A sum of squares for the cluster model in a field on a graph of six sites and ten bonds

Each site has a spin ½ with Pauli matrices X, Y, Z, and a string is a product of these. Enclose the lowest eigenvalue E₀ of
  (a) H = −3X₁Z₂Z₃ − 4Z₁X₂Z₃Z₄Z₅ − 4Z₁Z₂X₃Z₄Z₅Z₆ − 4Z₂Z₃X₄Z₅ − 4Z₂Z₃Z₄X₅Z₆ − 3Z₃Z₅X₆ − 2X₁ − 2X₂ − 3X₃ − 2X₄ − 2X₅ − 2X₆
  (b) H = −4X₁Z₂Z₃ − 3Z₁X₂Z₃Z₄Z₅ − 2Z₁Z₂X₃Z₄Z₅Z₆ − 4Z₂Z₃X₄Z₅ − 3Z₂Z₃Z₄X₅Z₆ − 4Z₃Z₅X₆ − X₁ − X₂ − 3X₃ − X₄ − X₅ − X₆

Bounds are rounded outwards (lower ones down, upper ones up). Unless stated otherwise, percentages come from the rounded numbers as printed.

(a) Giving each term its own lowest eigenvalue, E₀ ≥ −35. The aim is to write the energy as a constant plus squares A†A, whose means cannot be negative. H is unchanged by the site permutation (1 6)(2 5). Average the ground state over the group that this generates, and write ≃ between operators that then have equal means. Then H ≃ −6X₁Z₂Z₃ − 8Z₁X₂Z₃Z₄Z₅ − 4Z₁Z₂X₃Z₄Z₅Z₆ − 4Z₂Z₃X₄Z₅ − 4X₁ − 4X₂ − 3X₃ − 2X₄. In A†A, two strings with real coefficients leave a cross term only if they commute, and a relative factor i reverses that. Take
  A₁ = 4X₁Z₂Z₃ − 2Z₂Z₃X₄ − 3Z₁Y₃Y₅
    A₁² = 29 − 16X₁X₄ + 24Y₁Z₂X₃Y₅
  A₂ = 5 − 2X₁Z₂Z₃ − 2Z₂Z₃Z₄X₅Z₆ − 6X₃ − 5iZ₂Y₃X₄Z₅
    A₂†A₂ = 94 − 20X₁Z₂Z₃ − 20Z₂Z₃Z₄X₅Z₆ − 60X₃ + 8X₁Z₄X₅Z₆ + 20X₁X₃X₄Z₅ + 20X₃Y₄Y₅Z₆ − 60Z₂Z₃X₄Z₅ ≃ 94 − 20X₁Z₂Z₃ − 20Z₁X₂Z₃Z₄Z₅ − 60X₃ + 8Z₁X₂Z₄X₆ + 20X₁X₃X₄Z₅ + 20Z₁Y₂X₃Y₄ − 60Z₂Z₃X₄Z₅
  A₃ = 10 − 4Z₁Z₂X₃Z₄Z₅Z₆ − 2Z₂Z₃Z₄X₅Z₆ − 2X₄ − 4X₆ − 3X₁Z₄X₅Z₆
    A₃² = 149 − 80Z₁Z₂X₃Z₄Z₅Z₆ − 40Z₂Z₃Z₄X₅Z₆ − 40X₄ − 80X₆ − 60X₁Z₄X₅Z₆ + 16Z₁Y₃Y₅ − 24Y₁Z₂X₃Y₅ + 12X₁Z₂Z₃ + 16X₄X₆ ≃ 149 − 80Z₁Z₂X₃Z₄Z₅Z₆ − 40Z₁X₂Z₃Z₄Z₅ − 40X₄ − 80X₁ − 60Z₁X₂Z₄X₆ + 16Z₁Y₃Y₅ − 24Y₁Z₂X₃Y₅ + 12X₁Z₂Z₃ + 16X₁X₄
  A₄ = 10Z₂Z₃X₄Z₅ − iY₃Z₅X₆ − 4iY₂Z₃X₄Z₅ − 5X₁X₄Z₅ − 5Y₄Y₅Z₆ − iZ₁X₂Y₃Z₄Z₅
    A₄†A₄ = 168 − 20Z₂X₃X₄X₆ − 80X₂ − 100X₁Z₂Z₃ − 100Z₂Z₃Z₄X₅Z₆ − 20Z₁Y₂X₃Y₄ + 2Z₁X₂Z₄X₆ + 50X₁Z₄X₅Z₆ ≃ 168 − 20X₁X₃X₄Z₅ − 80X₂ − 100X₁Z₂Z₃ − 100Z₁X₂Z₃Z₄Z₅ − 20Z₁Y₂X₃Y₄ + 52Z₁X₂Z₄X₆
Let W = A₁² + A₂†A₂ + A₃² + A₄†A₄, and compare it with the energy term by term:
operator | coefficient in W | in 20H
X₁Z₂Z₃ | −20 + 12 − 100 = −108 | −120
Z₁X₂Z₃Z₄Z₅ | −20 − 40 − 100 = −160 | −160
Z₁Z₂X₃Z₄Z₅Z₆ | −80 | −80
Z₂Z₃X₄Z₅ | −60 | −80
X₁ | −80 | −80
X₂ | −80 | −80
X₃ | −60 | −60
X₄ | −40 | −40
X₁X₄ | −16 + 16 = 0 | 0
Y₁Z₂X₃Y₅ | 24 − 24 = 0 | 0
Z₁X₂Z₄X₆ | 8 − 60 + 52 = 0 | 0
X₁X₃X₄Z₅ | 20 − 20 = 0 | 0
Z₁Y₂X₃Y₄ | 20 − 20 = 0 | 0
Z₁Y₃Y₅ | 16 | 0
1 | 29 + 94 + 149 + 168 = 440 | 0
So 20H ≃ W − 440 − 12X₁Z₂Z₃ − 20Z₂Z₃X₄Z₅ − 16Z₁Y₃Y₅. As ⟨W⟩ ≥ 0 and no string's mean exceeds 1 in size, E₀ ≥ (−440 − 12 − 20 − 16)/20 = −122/5 = −24.4.

For an upper bound, start from the state with X₁Z₂Z₃ = Z₂Z₃X₄Z₅ = Z₁X₂Z₃Z₄Z₅ = Z₃Z₅X₆ = Z₂Z₃Z₄X₅Z₆ = Z₁Z₂X₃Z₄Z₅Z₆ = 1. With c = cos θ and s = sin θ, U = exp(iθG/2) has U†PU = cP + i·sPG if P anticommutes with G. Apply U in turn for
  G = Y₁X₂Z₃Z₄Z₅, c₁ = 24/25, s₁ = −7/25
  G = Z₂Z₃Z₄X₅Y₆, c₂ = 24/25, s₂ = −7/25
  G = Y₃Z₅X₆, c₃ = 40/41, s₃ = −9/41
Only products of the fixed strings have nonzero means in the starting state, so ⟨X₁Z₂Z₃⟩ = ⟨Z₂Z₃X₄Z₅⟩ = ⟨Z₃Z₅X₆⟩ = c₃ = 40/41, ⟨Z₁X₂Z₃Z₄Z₅⟩ = c₁c₃ = 192/205, ⟨Z₁Z₂X₃Z₄Z₅Z₆⟩ = c₁c₂ = 576/625, ⟨Z₂Z₃Z₄X₅Z₆⟩ = c₂c₃ = 192/205, ⟨X₁⟩ = −s₁ = 7/25, ⟨X₂⟩ = ⟨X₄⟩ = ⟨X₅⟩ = 0, ⟨X₃⟩ = −s₃ = 9/41, ⟨X₆⟩ = −s₂ = 7/25. This gives ⟨H⟩ = −3·(40/41) − 4·(192/205) − 4·(576/625) − 4·(40/41) − 4·(192/205) − 3·(40/41) − 2·(7/25) − 3·(9/41) − 2·(7/25) ≤ −22.7137.

Hence −24.4 ≤ E₀ ≤ −22.7137, a gap of 7.4% of the trial energy's depth below the spectrum's mean (at 0). Numerically (uncertified) E₀ ≈ −23.2768, so the lower bound has 67% of the slack. Of the unrounded lower bound's slack in the ground state, in shares rounded to add up, the squares in turn hold 18%, 9%, 21%, 41%, and the leftover terms 11%.

(b) Term by term, E₀ ≥ −28. Average as before. Then H ≃ −8X₁Z₂Z₃ − 6Z₁X₂Z₃Z₄Z₅ − 2Z₁Z₂X₃Z₄Z₅Z₆ − 4Z₂Z₃X₄Z₅ − 2X₁ − 2X₂ − 3X₃ − X₄. Take
  A₁ = 6 − 2Z₁X₂Z₃Z₄Z₅ − 2Z₁Z₂X₃Z₄Z₅Z₆ − 2X₁ − X₄ − Z₁Y₂Y₄ − Z₁X₂Z₄X₆
    A₁² = 51 − 24Z₁X₂Z₃Z₄Z₅ − 24Z₁Z₂X₃Z₄Z₅Z₆ − 24X₁ − 12X₄ − 12Z₁Y₂Y₄ − 12Z₁X₂Z₄X₆ + 8Y₂Y₃Z₆ + 4Z₂Z₃X₄Z₅ + 4Z₃Z₅X₆ − 4X₂X₃X₄Z₅Z₆ − 4Y₂X₃Z₅Y₆ + 4X₁X₄ + 2Z₂X₄X₆ ≃ 51 − 24Z₁X₂Z₃Z₄Z₅ − 24Z₁Z₂X₃Z₄Z₅Z₆ − 24X₁ − 12X₄ − 12Z₁Y₂Y₄ − 12Z₁X₂Z₄X₆ + 8Z₁Y₃Y₅ + 4Z₂Z₃X₄Z₅ + 4X₁Z₂Z₃ − 4Z₁Z₂X₃X₄X₅ − 4Y₁Z₂X₃Y₅ + 4X₁X₄ + 2X₁X₄Z₅
  A₂ = 4Z₂Z₃X₄Z₅ + 2iY₃Z₅X₆ − 3iZ₂Y₃X₄Z₅ − 4Z₂X₄X₆
    A₂†A₂ = 45 + 16Z₂X₃X₄X₆ − 24X₃ − 32Z₃Z₅X₆ − 12Z₂X₄X₆ ≃ 45 + 16X₁X₃X₄Z₅ − 24X₃ − 32X₁Z₂Z₃ − 12X₁X₄Z₅
  A₃ = 2 − 6Z₂Z₃X₄Z₅ + iY₃Z₅X₆ + iY₂Z₃X₄Z₅ + 2X₁X₄Z₅ + 2Y₄Y₅Z₆
    A₃†A₃ = 50 − 24Z₂Z₃X₄Z₅ + 8X₁X₄Z₅ + 8Y₄Y₅Z₆ − 12Z₂X₃X₄X₆ − 12X₂ − 24X₁Z₂Z₃ − 24Z₂Z₃Z₄X₅Z₆ + 8X₁Z₄X₅Z₆ ≃ 50 − 24Z₂Z₃X₄Z₅ + 8X₁X₄Z₅ + 8Z₁Y₂Y₄ − 12X₁X₃X₄Z₅ − 12X₂ − 24X₁Z₂Z₃ − 24Z₁X₂Z₃Z₄Z₅ + 8Z₁X₂Z₄X₆
Let W = 2A₁² + 3A₂†A₂ + 4A₃†A₃:
operator | in W | in 24H
X₁Z₂Z₃ | 2·4 + 3·(−32) + 4·(−24) = −184 | −192
Z₁X₂Z₃Z₄Z₅ | 2·(−24) + 4·(−24) = −144 | −144
Z₁Z₂X₃Z₄Z₅Z₆ | 2·(−24) = −48 | −48
Z₂Z₃X₄Z₅ | 2·4 + 4·(−24) = −88 | −96
X₁ | 2·(−24) = −48 | −48
X₂ | 4·(−12) = −48 | −48
X₃ | 3·(−24) = −72 | −72
X₄ | 2·(−12) = −24 | −24
Z₁Y₂Y₄ | 2·(−12) + 4·8 = 8 | 0
Z₁X₂Z₄X₆ | 2·(−12) + 4·8 = 8 | 0
Z₁Y₃Y₅ | 2·8 = 16 | 0
Z₁Z₂X₃X₄X₅ | 2·(−4) = −8 | 0
Y₁Z₂X₃Y₅ | 2·(−4) = −8 | 0
X₁X₄ | 2·4 = 8 | 0
X₁X₄Z₅ | 2·2 + 3·(−12) + 4·8 = 0 | 0
X₁X₃X₄Z₅ | 3·16 + 4·(−12) = 0 | 0
1 | 2·51 + 3·45 + 4·50 = 437 | 0
So 24H ≃ W − 437 − 8X₁Z₂Z₃ − 8Z₂Z₃X₄Z₅ − 8Z₁Y₂Y₄ − 8Z₁X₂Z₄X₆ − 16Z₁Y₃Y₅ + 8Z₁Z₂X₃X₄X₅ + 8Y₁Z₂X₃Y₅ − 8X₁X₄. Thus E₀ ≥ (−437 − 8 − 8 − 8 − 8 − 16 − 8 − 8 − 8)/24 = −509/24 ≥ −21.2084.

For an upper bound, start from the state with X₁Z₂Z₃ = Z₂Z₃X₄Z₅ = Z₁X₂Z₃Z₄Z₅ = Z₃Z₅X₆ = Z₂Z₃Z₄X₅Z₆ = Z₁Z₂X₃Z₄Z₅Z₆ = 1. Apply U for
  G = X₁Z₂Y₃, c₁ = 40/41, s₁ = −9/41
Then ⟨X₁Z₂Z₃⟩ = ⟨Z₁X₂Z₃Z₄Z₅⟩ = ⟨Z₂Z₃X₄Z₅⟩ = ⟨Z₂Z₃Z₄X₅Z₆⟩ = ⟨Z₃Z₅X₆⟩ = c₁ = 40/41, ⟨Z₁Z₂X₃Z₄Z₅Z₆⟩ = 1, ⟨X₁⟩ = ⟨X₂⟩ = ⟨X₄⟩ = ⟨X₅⟩ = ⟨X₆⟩ = 0, ⟨X₃⟩ = −s₁ = 9/41. This gives ⟨H⟩ = −4·(40/41) − 3·(40/41) − 2 − 4·(40/41) − 3·(40/41) − 4·(40/41) − 3·(9/41) = −829/41 ≤ −20.2195.

Hence −21.2084 ≤ E₀ ≤ −20.2195, a gap of 4.9% of the trial energy's depth below the spectrum's mean (at 0). Numerically E₀ ≈ −20.6042, so the lower bound has 61% of the slack. The squares hold 16%, 5%, 14%, and the leftover terms 65%.